Three lower bounds compared for a well between two plateaus

(a) A particle on the line has H = −d²/dx² + V with V = 20 tanh⁴x − 4 tanh²x + 9 tanh x (ħ²/2m = 1). E₀ is its lowest energy. Bound E₀ by a solvable potential, by a factorization and by Temple's inequality.
(b) As in (a), with V = 20 tanh⁴x − 9 tanh²x + 9 tanh x.

Bounds are rounded outwards (lower ones down, upper ones up), and energy variances are rounded up. Gaps, percentages and ratios of misses come from the rounded numbers as printed.

(a) Put t = tanh x ∈ (−1, 1), so that t′ = 1 − t² and V = 20t⁴ − 4t² + 9t, which tends to 7 on the left and 25 on the right.

The Rosen–Morse potential V₀ = 12t² + 9t has levels eₙ = 12 − (3 − n)² − (81/4)/(3 − n)² while 3 − n > 3√2/2, and a continuum from 3. Since
  V − V₀ + 16/5 = 20t⁴ − 16t² + 16/5 = 20(t² − 2/5)² ≥ 0
min–max gives E₀ ≥ 3/4 − 16/5 = −49/20.

For real W(x), integrating ‖ψ′ + Wψ‖² by parts gives H = A†A + U, with A = d/dx + W and U = V + W′ − W². As A†A ≥ 0, E₀ ≥ inf U, and a number lies under U if the difference can be written with no negative term. With W = bt² + a, U = (20 − b²)t⁴ − 2bt³ − (2ab + 4)t² + (2b + 9)t − a², and inf U is largest near a = 1.11 and b = −3.96. For W = 9/8 − 4t²,
  W′ = 8t³ − 8t and W² = 16t⁴ − 9t² + 81/64
  U = 4t⁴ + 8t³ + 5t² + t − 81/64
  U + 4/3 = 4t⁴ + 8t³ + 5t² + t + 13/192 = 4(t² + t + 1/8)² + 1/192 ≥ 0
so E₀ ≥ −4/3 > −1.34.

Let E₁ be the bottom of the rest of the spectrum. The Rosen–Morse potential V₀ = 63t²/4 + 35t/4 has levels eₙ = 63/4 − (7/2 − n)² − (1225/64)/(7/2 − n)² while 7/2 − n > √70/4, and a continuum from 7. Since
  V − V₀ + 81/16 = 20t⁴ − 79t²/4 + t/4 + 81/16 = 20(t² − 1/2)² + (1/4)(t + 1/2)² ≥ 0
min–max gives E₁ ≥ 103/16 − 81/16 = 11/8. If E₁ ≥ ρ, then (H − E₀)(H − ρ) ≥ 0, so a state of mean energy η < ρ and variance σ² gives Temple's bounds η − σ²/(ρ − η) ≤ E₀ ≤ η.

For ψ = φ = e^(−2x) sech⁴x, Hψ = (20t⁴ − 24t² − 7t)φ. Averaging over the normalized φ², (n + 8)⟨tⁿ⁺¹⟩ = n⟨tⁿ⁻¹⟩ − 4⟨tⁿ⟩, so ⟨t⟩ = −1/2, ⟨t²⟩ = 1/3, ⟨t³⟩ = −7/30, ⟨t⁴⟩ = 29/165, ⟨t⁵⟩ = −3/22, ⟨t⁶⟩ = 47/429 and ⟨t⁸⟩ = 161/2145. Then
  (ψ, Hψ) = ⟨20t⁴ − 24t² − 7t⟩ = 116/33 − 8 + 7/2 = −65/66
  ‖Hψ‖² = ⟨400t⁸ − 960t⁶ − 280t⁵ + 576t⁴ + 336t³ + 49t²⟩ = 12880/429 − 15040/143 + 420/11 + 5568/55 − 392/5 + 49/3 = 11/5
so η = −65/66 and σ² = 11/5 − (65/66)² < 1.24. Thus E₀ ≥ −65/66 − 1.24/(11/8 + 65/66) > −1.52.

So −1.34 ≤ E₀ ≤ −0.98, a gap of 11% of the zero-point energy (3.27). Numerically (uncertified) E₀ ≈ −1.062. On the same scale the lower bounds −2.45, −1.34 and −1.52 miss it by 42%, 8.5% and 14%, and the upper by 2.5%. Here the factorization comes 0.458/0.278 ≈ 1.6 times closer than Temple's inequality.

(b) Put t = tanh x ∈ (−1, 1), so that t′ = 1 − t² and V = 20t⁴ − 9t² + 9t, which tends to 2 on the left and 20 on the right.

The Rosen–Morse potential V₀ = 35t²/4 + 15t/2 has levels eₙ = 35/4 − (5/2 − n)² − (225/16)/(5/2 − n)² while 5/2 − n > √15/2, and a continuum from 5/4. Since
  V − V₀ + 4109/800 = 20t⁴ − 71t²/4 + 3t/2 + 4109/800 = (t + 7/10)²[20(t − 7/10)² + 41/140] + (109/70)(t + 7/20)² ≥ 0
min–max gives E₀ ≥ 1/4 − 4109/800 = −3909/800.

With W = bt² + a, U = (20 − b²)t⁴ − 2bt³ − (2ab + 9)t² + (2b + 9)t − a², and inf U is largest near a = 1.74 and b = −3.98. For W = 7/4 − 4t²,
  W′ = 8t³ − 8t and W² = 16t⁴ − 14t² + 49/16
  U = 4t⁴ + 8t³ + 5t² + t − 49/16
  U + 25/8 = 4t⁴ + 8t³ + 5t² + t + 1/16 = 4(t² + t + 1/8)² ≥ 0
so E₀ ≥ −25/8 = −3.125.

The Rosen–Morse potential V₀ = 63t²/4 + 35t/4 has levels eₙ = 63/4 − (7/2 − n)² − (1225/64)/(7/2 − n)² while 7/2 − n > √70/4, and a continuum from 7. Since
  V − V₀ + 63/8 = 20t⁴ − 99t²/4 + t/4 + 63/8 = 20(t² − 5/8)² + (1/4)(t + 1/2)² ≥ 0
min–max gives E₁ ≥ 103/16 − 63/8 = −23/16 > −3/2.

For ψ = φ = e^(−5x/2) sech⁴x, (H + 9/4)ψ = (20t⁴ − 29t² − 11t)φ. Averaging over the normalized φ², (n + 8)⟨tⁿ⁺¹⟩ = n⟨tⁿ⁻¹⟩ − 5⟨tⁿ⟩, so ⟨t⟩ = −5/8, ⟨t²⟩ = 11/24, ⟨t³⟩ = −17/48, ⟨t⁴⟩ = 151/528, ⟨t⁵⟩ = −167/704, ⟨t⁶⟩ = 425/2112 and ⟨t⁸⟩ = 641/4224. Then
  (ψ, (H + 9/4)ψ) = ⟨20t⁴ − 29t² − 11t⟩ = 755/132 − 319/24 + 55/8 = −23/33
  ‖(H + 9/4)ψ‖² = ⟨400t⁸ − 1160t⁶ − 440t⁵ + 841t⁴ + 638t³ + 121t²⟩ = 16025/264 − 61625/264 + 835/8 + 126991/528 − 5423/24 + 1331/24 = 877/528
so η = −9/4 − 23/33 = −389/132 and σ² = 877/528 − (23/33)² < 1.18. Thus E₀ ≥ −389/132 − 1.18/(−3/2 + 389/132) > −3.763.

So −3.125 ≤ E₀ ≤ −2.946, a gap of 5.9% of the zero-point energy (3.05). Numerically (uncertified) E₀ ≈ −3.0391. On the same scale the lower bounds −4.887, −3.125 and −3.763 miss it by 61%, 2.8% and 24%, and the upper by 3.1%. Here the factorization comes 0.7239/0.0859 ≈ 8.4 times closer than Temple's inequality.